Exactly solvable pieces for the spin-1 Heisenberg model on a partly bond-decorated deltoidal trihexagonal lattice, J = (1, 1, 1)

Spins 1 sit on the infinite deltoidal trihexagonal lattice with an extra site on each bond of one kind. Its 2D cell has twelve sites (A, B1 to B3, C1, C2, D1 to D6), and D2(1,−1) is D2 shifted by (1,−1) cells. Each cell's 18 bonds form three symmetry classes:
class 1, J₁ = 1: B1–D1, B1–D2, B2–D5, B2–D6, B3–D3, B3–D4 (making three-site paths)
class 2, J₂ = 1: A–D1, A–D2(1,−1), A–D3, A–D4(0,−1), A–D5, A–D6(1,0) (making six-arm stars)
class 3, J₃ = 1: B1–C1, B1–C2, B2–C1, B2–C2(0,−1), B3–C1(1,0), B3–C2 (original bonds, making a connected net)
H = Σ J Sᵢ·Sⱼ counts each bond once, with ħ = 1. Bound the ground-state energy per site, e.

Decimal bounds are rounded outwards (lower ones down, upper ones up). Gaps and percentages come from the printed numbers.

Let cₖ be the mean of ⟨S·S⟩ over class k. The classes have 1/2, 1/2 and 1/2 bonds per site, so e = (1/2)c₁ + (1/2)c₂ + (1/2)c₃. An operator inequality on a small piece, averaged over its symmetry copies, constrains c₁, c₂ and c₃ in any state. Minimizing e under such constraints gives a lower bound. A piece's sites are numbered as listed, and a sum of spins shares its letter with its quantum number.

Single bonds allow −2 ≤ c₁, c₂, c₃ ≤ 1, so e ≥ −3, with the optimum c = (−2, −2, −2).

Stars.
(a) On the four-arm star {B1, C1, C2, D1, D2}, K = S₂+S₃+S₄+S₅ and T = S₁+K give S₁·K = (1/2)T(T+1) − (1/2)K(K+1) − 1, with minimum −5 at (K, T) = (4, 3) (next −4 at (3, 2), then −3 at (2, 1)). Its bonds 1–4, 1–5 (class 1) and 1–2, 1–3 (class 3) give 2c₁ + 2c₃ ≥ −5, which the last optimum's −8 violates.
(b) On the six-arm star {A, D1, D3, D5, D4(0,−1), D6(1,0), D2(1,−1)}, K = S₂+…+S₇ and T = S₁+K give S₁·K = (1/2)T(T+1) − (1/2)K(K+1) − 1, with minimum −7 at (K, T) = (6, 5) (next −6 at (5, 4), then −5 at (4, 3)). Its six bonds of class 2 give 6c₂ ≥ −7, which the last optimum's −12 violates.
By (a) and (b), e = (1/4)(2c₁ + 2c₃) + (1/12)(6c₂) ≥ −5/4 − 7/12 = −11/6, now at c = (−7/6, −7/6, −4/3).

Trial states give upper bounds.
Put C1, C2, D1, D2, D3, D4, D5 and D6 down and A, B1, B2 and B3 up in every cell. Then 6 of 6, 6 of 6 and 6 of 6 bonds are antiparallel, so c = (−1, −1, −1) and e ≤ −3/2 = −1.5.
On each antiparallel bond, with i up and j down, now apply exp(−2iθ SˣᵢSʸⱼ), and write s = sin θ, u = cos θ. These gates commute, and a partner of spin S shortens a site's mean spin by u^(2S). Summing 2S over a site's partners gives m = 12 (A), 8 (B1, B2, B3), 6 (C1, C2) and 4 (D1, D2, D3, D4, D5, D6). With g = uᵐ⁻¹, a gated bond's ⟨S·S⟩ is multiplied by gᵢgⱼ + s(gᵢ + gⱼ):
  c₁ = −u¹⁰ − su³ − su⁷
  c₂ = −u¹⁴ − su³ − su¹¹
  c₃ = −u¹² − su⁵ − su⁷
At s = 0.15, c ≈ (−1.17593, −1.13006, −1.15259) and e ≤ −1.7292.

Each row keeps the pieces above it, except in the last column. Gaps run from the exact fractions above to the −1.7292 of the gated state, relative to its magnitude.
pieces added | inequalities kept for these pieces (the strongest for each left side) | e ≥ | gap | e ≥ from these and single bonds
single bonds | 6 | −3.0000 | 73% | −3.0000
stars | 7 | −1.8334 | 6.0% | −1.8334
Of the inequalities kept in all rows together, five aren't printed above, as no bound in the table needs them.

So −1.8334 ≤ e ≤ −1.7292. The gated state leaves slack 0.3430 in (a) and 0.2196 in (b). Multiplied by 1/4 and 1/12, that is 82% and 18% of the gap of 0.1042. With e ≤ −1.7292, the inequalities above force c₁ ≤ −0.291; −1.167 ≤ c₂ ≤ −0.958; c₃ ≤ −0.291.

Varying J₃ alone also uses:
  2c₁ ≥ −3, from equal weights on the two-arm star {B1, D1, D2}
  3c₃ ≥ −4, from equal weights on the three-arm star {C1, B1, B2, B3(−1,0)}
The bound is then a broken line:
J₃ | optimal c | e ≥
0 to 1 | (−3/2, −7/6, −1) | −4/3 − (1/2)J₃
1 to 2 | (−7/6, −7/6, −4/3) | −7/6 − (2/3)J₃